Casimir bounds for Fe₇ as a pair of butterflies sharing a body site

All 7 sites are Fe³⁺ (s = 5/2). H = Σ J Sᵢ·Sⱼ over 10 bonds (model values, cm⁻¹):
J = 60 on 1–2, 2–3
J = 20 on 1–4, 1–5, 2–4, 2–5, 2–6, 2–7, 3–6, 3–7
Bound E₀, the lowest of its 279,936 energies, by splitting H into solvable pieces.

Bounds are rounded outwards (lower ones down, upper ones up). Gaps, the slack and its shares come from the printed numbers.

If H is a sum of pieces, E₀ is at least the sum of their lowest eigenvalues. S(A) sums the spins on the sites A, so S(A)² = Σ s(s+1) + 2Σ Sᵢ·Sⱼ. Two such spins of sizes a and b, coupled to c (written a ⊗ b → c), have S(A)·S(B) = [c(c+1) − a(a+1) − b(b+1)]/2. Images are under the 8 symmetries generated by (6 7), (4 5) and (1 3)(4 6)(5 7).

Minimizing each bond, E₀ ≥ −2×60×(5/2)×(5/2 + 1) − 8×20×(5/2)×(5/2 + 1) = −2450. That would need S₂·S(1,3…7) = −6×8.75 = −52.5, below its minimum −40.

A star is a site with some of its neighbours. A linear program shares the couplings among stars:
  20 S₂·S(1,3,4,5) ≥ −20×(5/2)×(10 + 1) = −550; likewise S₂·S(1,3,6,7)
  20 S₁·S(2,4,5) ≥ −20×(5/2)×(15/2 + 1) = −425; likewise S₃·S(2,6,7)
Pairs in several pieces get their full J: 3×20 = 60 on 1–2 (and pairs equivalent by symmetry). So E₀ ≥ −2×550 − 2×425 = −1950. No weights do better: ⟨Sᵢ·Sⱼ⟩ = −7.5 on 1–2, 2–3; −6.875 on 1–4, 1–5, 3–6, 3–7; −6.25 on 2–4, 2–5, 2–6, 2–7 obeys all such inequalities at this energy. But it makes S(1,2,4)² = 26.25 + 2×(−7.5 − 6.875 − 6.25) = −15, below its minimum 0.75.

Adding triangles:
  10 S(1,2,4)² ≥ 10×(1/2)×(3/2) = 7.5; likewise S(1,2,5)², S(2,3,6)² and S(2,3,7)²
  20 S₂·S(1,3) ≥ −20×(5/2)×(5 + 1) = −300
Pairs in several pieces get their full J: 3×20 = 60 on 1–2 (and pairs equivalent by symmetry). Subtract the squares' s(s+1) terms, 120×8.75 = 1050. So E₀ ≥ 4×7.5 − 300 − 1050 = −1320. Bicliques such as S(1,2)·S(4,5) gain nothing.

S(A)², S(B)² and S(A)·S(B) commute, so mixed pieces are solvable too, bonded or not:
  20 S(1,2)·S(4,5) + 30 S(1,2)² is least at 2 ⊗ 5 → 3: 20×(−12) + 30×6 = −60 [2 images]
Subtract the squares' s(s+1) terms, 120×8.75 = 1050. So E₀ ≥ −2×60 − 1050 = −1170.

Any state's mean energy bounds E₀ from above. A collinear state with 2 down frustrates 1–4, 1–5, 3–6, 3–7 and gives −2×375 − 4×125 + 4×125 = −750. In a coupled state Sᵢ acts as gᵢS(A) (projection theorem), with g = 1 at first. Joining A to B adds the energy K times the product S(A)·S(B), where K = Σ J gᵢgⱼ over the bonds between them:
  Align S(1,3) to 5: g = 1/2.
  Align S(4,5,6,7) to 10: g = 1/4.
  S(1,3) with S₂, 5 ⊗ 5/2 → 7/2: product (15.75 − 30 − 8.75)/2 = −11.5, K = 2×60×(1/2) = 60, energy −690; g scales by (30 − 11.5)/15.75 = 74/63 and −11/63.
  S(1,2,3) with S(4,5,6,7), 7/2 ⊗ 10 → 13/2: product (48.75 − 15.75 − 110)/2 = −38.5, K = 4×20×(1/4)×(37/63) + 4×20×(−11/63)×(1/4) = 520/63, energy −2860/9.
So E₀ ≤ −690 − 2860/9 = −9070/9, with S = 13/2.

method | certified E₀ | relative gap to −1092.5
10 bonds | ≥ −2450.0 | 124%
+ 69 stars | ≥ −1950.0 | 78%
+ 4 triangles | ≥ −1320.0 | 21%
+ 2 bicliques | ≥ −1320.0 | 21%
2 pieces as above | ≥ −1170.0 | 7.1%
SDP, ⟨O†O⟩ ≥ 0 for O linear in the spins (7 moments, <0.1 s) | ≥ −1283.4 | 17%
SDP, O quadratic (61 moments, <0.1 s) | ≥ −1111.4 | 1.7%
collinear | ≤ −750.0 | 31%
coupled | ≤ −1007.7 | 7.8%
matrix-product state (36 multiplets kept, S = 15/2, 2 s) | ≤ −1092.5 | 0

Uncertified ⟨Sᵢ·Sⱼ⟩, averaged over images, in the matrix-product state (coupled state in brackets): −6.13 (−5.75) on 1–2, −3.55 (−5.65) on 1–4, −0.91 (1.68) on 2–4. The last split's slack, −1092.5 + 1170 = 77.5, divides among its pieces by how far their means in that state (from unrounded correlations) exceed their minima:
piece | mean | minimum | share with images
20 S(1,2)·S(4,5) + 30 S(1,2)² | −21.3 | −60 | 100%